Weighted clusters for the spin-1/2 Heisenberg model in a field on the honeycomb lattice with centred hexagons, J = (0.4, 1), h = 0.6

Spins 1/2 sit on the infinite honeycomb lattice with centred hexagons. Its 2D cell has three sites (A1, A2, B), and A2(0,1) is A2 shifted by (0,1) cells. Each cell's nine bonds form two symmetry classes:
class 1, J₁ = 0.4: A1–A2, A1–A2(0,1), A1–A2(−1,1) (making a connected net)
class 2, J₂ = 1: A1–B, A1–B(−1,0), A1–B(−1,1), A2–B, A2–B(−1,0), A2–B(0,−1) (spokes, making a connected net)
H = Σ J Sᵢ·Sⱼ − h Σ Sᶻᵢ counts each bond once, with h = 0.6 and ħ = 1. Bound the ground-state energy per site, e.

Bounds are rounded outwards (lower ones down, upper ones up), and the levels in the term-by-term sum down. Unless stated otherwise, gaps and percentages come from the printed numbers.

Let c₁, c₂ be the means of ⟨S·S⟩ over each class and m(A), m(B) those of ⟨Sᶻ⟩ over each letter's sites. Then e = 0.4 c₁ + 2c₂ − 0.4 m(A) − 0.2 m(B). Let each bond take the field (1/7)|J| from an A site and 0.1 |J| from a B site. One bond splits by its total Sᶻ, with levels −0.3, 0.1, 3/70, 11/70 in class 1; −0.25 ± √(0.5² + (3/140)²), 9/70, 13/35 in class 2. Term by term, e ≥ −0.3 − 2 × 0.7505 = −1.8010.

Any state bounds e from above. These repeat a unit along the given cell vectors, perhaps with commuting or disjoint gates on top, so that interval arithmetic can evaluate them on the infinite lattice.
optimized unit | repeated by | e ≤
three unentangled spins | (1,0) (0,1) | −0.5 + 10⁻⁶
three spins with 9 commuting gates exp(−iθSᶻSᶻ), one a bond, in local axes | (1,0) (0,1) | −0.6279
one 15-site cluster | (2,−3) (1,1) | −0.6055
one 15-site cluster joined by three 4-site gates | (2,−3) (1,1) | −0.6368

For Anderson's cluster bound, spread one cell's total couplings, 1.2 for c₁, 6 for c₂, −1.2 for m(A) and −0.6 for m(B), over the matching terms in a cluster, to make an operator W. Averaged over its symmetry copies, ⟨W⟩ = 3e in the ground state, so e ≥ λ/3 for its lowest eigenvalue λ. The weights can be tuned, and other terms added with weights that cancel over equivalent places, since neither changes that average. These are six of 50 clusters tried with tuned weights, each the best trade-off of bound and simplicity in its size range, except III, picked as a weaker contrast:
I, A1 with four of its six neighbours: A1, A2, B(−1,1), B, B(−1,0)
II, B with its six neighbours: B, A1, A2, A1(1,0), A2(1,0), A2(0,1), A1(1,−1)
III, A1 with three of its six neighbours and three further sites: A1, A2, A2(0,1), A2(−1,1), B(0,1), B(0,−1), B(−2,1)
IV, B with its six neighbours and two further sites: B, A1, A2(1,0), A1(1,0), A1(1,−1), A2, A2(0,1), B(−1,0), B(−1,1)
V, a triangle with seven of its nine neighbours and two further sites: A1, A2, B, B(−1,0), A2(0,1), A1(1,−1), A1(1,0), A2(1,0), B(0,−1), B(−1,1), B(0,1), B(1,−1)
VI, B with its six neighbours and six further sites: B, A1, A2, A1(1,0), A2(1,0), A2(0,1), A1(1,−1), B(1,0), B(−1,0), B(0,1), B(0,−1), B(1,−1), B(−1,1)

The table has certified lower bounds on e, with the number of free weights in brackets. The gap is from a row's best bound to the best trial state's energy, relative to that energy's magnitude, 0.6368.
cluster | sites | bonds by class | equal weights | tuned weights | added pair terms | added three-site terms | gap | seconds
I | 5 | 1+5 | −0.8202 | −0.7689 (4) | −0.7637 (10) | −0.7631 (19) | 20% | 0.2
II | 7 | 6+6 | −0.6878 | none free | none free | none free | 8.0% | 0.3
III | 7 | 3+3 | −1.5620 | −1.5206 (1) | none free | none free | 139% | 0.5
IV | 9 | 6+10 | −0.7660 | −0.6675 (11) | −0.6667 (39) | −0.6667 (150) | 4.7% | 3
V | 12 | 6+16 | −0.7535 | −0.6584 (15) | −0.6523 (69) | not run | 2.4% | 12
VI | 13 | 6+18 | −0.7323 | −0.6554 (2) | −0.6520 (6) | not run | 2.4% | 4
On VI, tuned weights close 81% of the gap from −0.7323 and added pair terms 3.6%. The 5 sites of I beat the 7 of III by 0.7575.

Number the sites of VI from 1 to 13. Each row's terms share its weight evenly.
for | terms | equal weight | mean in a ground state of that W | tuned weight
c₁ | 2–3, 2–6, 3–7, 4–5, 4–6, 5–7 | 1.2 | 0.194 | 1.2
c₂ | 1–2, 1–3, 1–4, 1–5, 1–6, 1–7 | 2 | −0.289 | 4.72
c₂ | 2–9, 2–13, 3–9, 3–11, 4–8, 4–10, 5–8, 5–12, 6–10, 6–13, 7–11, 7–12 | 4 | −0.419 | 1.28
m(A) | 2, 3, 4, 5, 6, 7 | −1.2 | 0.315 | −1.2
m(B) | 1 | −3/35 | −0.338 | −0.17
m(B) | 8, 9, 10, 11, 12, 13 | −18/35 | −0.342 | −0.43
Equal weights let c₂ be −0.419 on 2–9 but −0.289 on the equivalent 1–2. Tuning gives these two terms the weights 0.11 and 0.79, and both means become −0.326 in a mixture of the tuned W's lowest states. For total Sᶻ = −5/2, −3/2, −1/2, 1/2, 3/2, W's lowest levels are −1.3382, −1.6609, −1.9661, −1.9658, −1.9538, and no other sector goes below the least of them. With these rounded weights, interval Cholesky factorization proves W ≥ −1.9662, so e ≥ −0.6554.

That optimum still tells apart operators that the lattice makes equivalent. Added terms equalize the sets (a) and (b) in turn, each the best of up to four tried, using two of the four further free weights.
set | added terms | mean just before its turn | weight
(a) | SˣSˣ + SʸSʸ on 1–8, 1–9, 1–10, 1–11, 1–12, 1–13 | 0.087 | −0.23
(a) | SˣSˣ + SʸSʸ on 8–10, 8–12, 9–11, 9–13, 10–13, 11–12 | 0.141 | 0.23
(b) | Sᶻ₁Sᶻ₈, Sᶻ₁Sᶻ₁₀, Sᶻ₁Sᶻ₁₂, Sᶻ₁Sᶻ₉, Sᶻ₁Sᶻ₁₁, Sᶻ₁Sᶻ₁₃ | 0.119 | −0.03
(b) | Sᶻ₉Sᶻ₁₁, Sᶻ₉Sᶻ₁₃, Sᶻ₈Sᶻ₁₀, Sᶻ₁₁Sᶻ₁₂, Sᶻ₈Sᶻ₁₂, Sᶻ₁₀Sᶻ₁₃ | 0.142 | 0.03
The six earlier weights are now 1.2, 4.71, 1.29, −1.2, −0.04, −0.56. With this rounding, W ≥ −1.9566, so e ≥ −0.6522, a gain of 0.0032. With unrounded weights, the two steps bring 93% and 7% of the gain. The table's −0.6520 comes from a separate certificate, with all six free weights tuned to seven decimals.

The best lower bound is the table's entry for VI with added pair terms, whose certificate isn't printed. So −0.6520 ≤ e ≤ −0.6368, which is 0.1368 to 0.1520 below the unentangled state's −0.5. Diagonalizing 12 sites with periods (2,−2) (1,1) gives an uncertified −0.6593, which the lower bound rules out for the infinite lattice.
uncertified mean | optimum of cluster VI | best trial state | difference × coefficient in e
c₁ | 0.2346 | 0.2303 | −0.0017
c₂ | −0.3245 | −0.3145 | 0.0200
m(A) | 0.4060 | 0.4408 | −0.0139
m(B) | −0.3281 | −0.3815 | 0.0107
The last column adds up to 0.0151, which differs from cluster VI's gap of 0.0152 owing to rounding.

Retuning cluster V, without added terms, at other values of h gives these bounds, beside its uncertified means:
h | e ≥ | c₁ | c₂ | m(A) | m(B)
0 | −0.5667 | 0.25 | −0.33 | −0.0002 | 0.0001
0.2 | −0.5936 | 0.24 | −0.33 | 0.38 | −0.29
0.4 | −0.6255 | 0.24 | −0.33 | 0.40 | −0.31
0.8 | −0.6916 | 0.24 | −0.33 | 0.41 | −0.31
1 | −0.7252 | 0.23 | −0.33 | 0.41 | −0.31
1.4 | −0.7930 | 0.23 | −0.32 | 0.41 | −0.30
Used as a trial state at another h, the original ground state has energy e + (−(2/3)m(A) − (1/3)m(B))(h − 0.6), which can't be below that row's bound. Since e ≤ −0.6368, h = 1.4 gives (2/3)m(A) + (1/3)m(B) ≤ (−0.7930 + 0.6368)/(−0.8) ≤ 0.196 and h = 0 gives (2/3)m(A) + (1/3)m(B) ≥ (−0.5667 + 0.6368)/0.6 ≥ 0.116.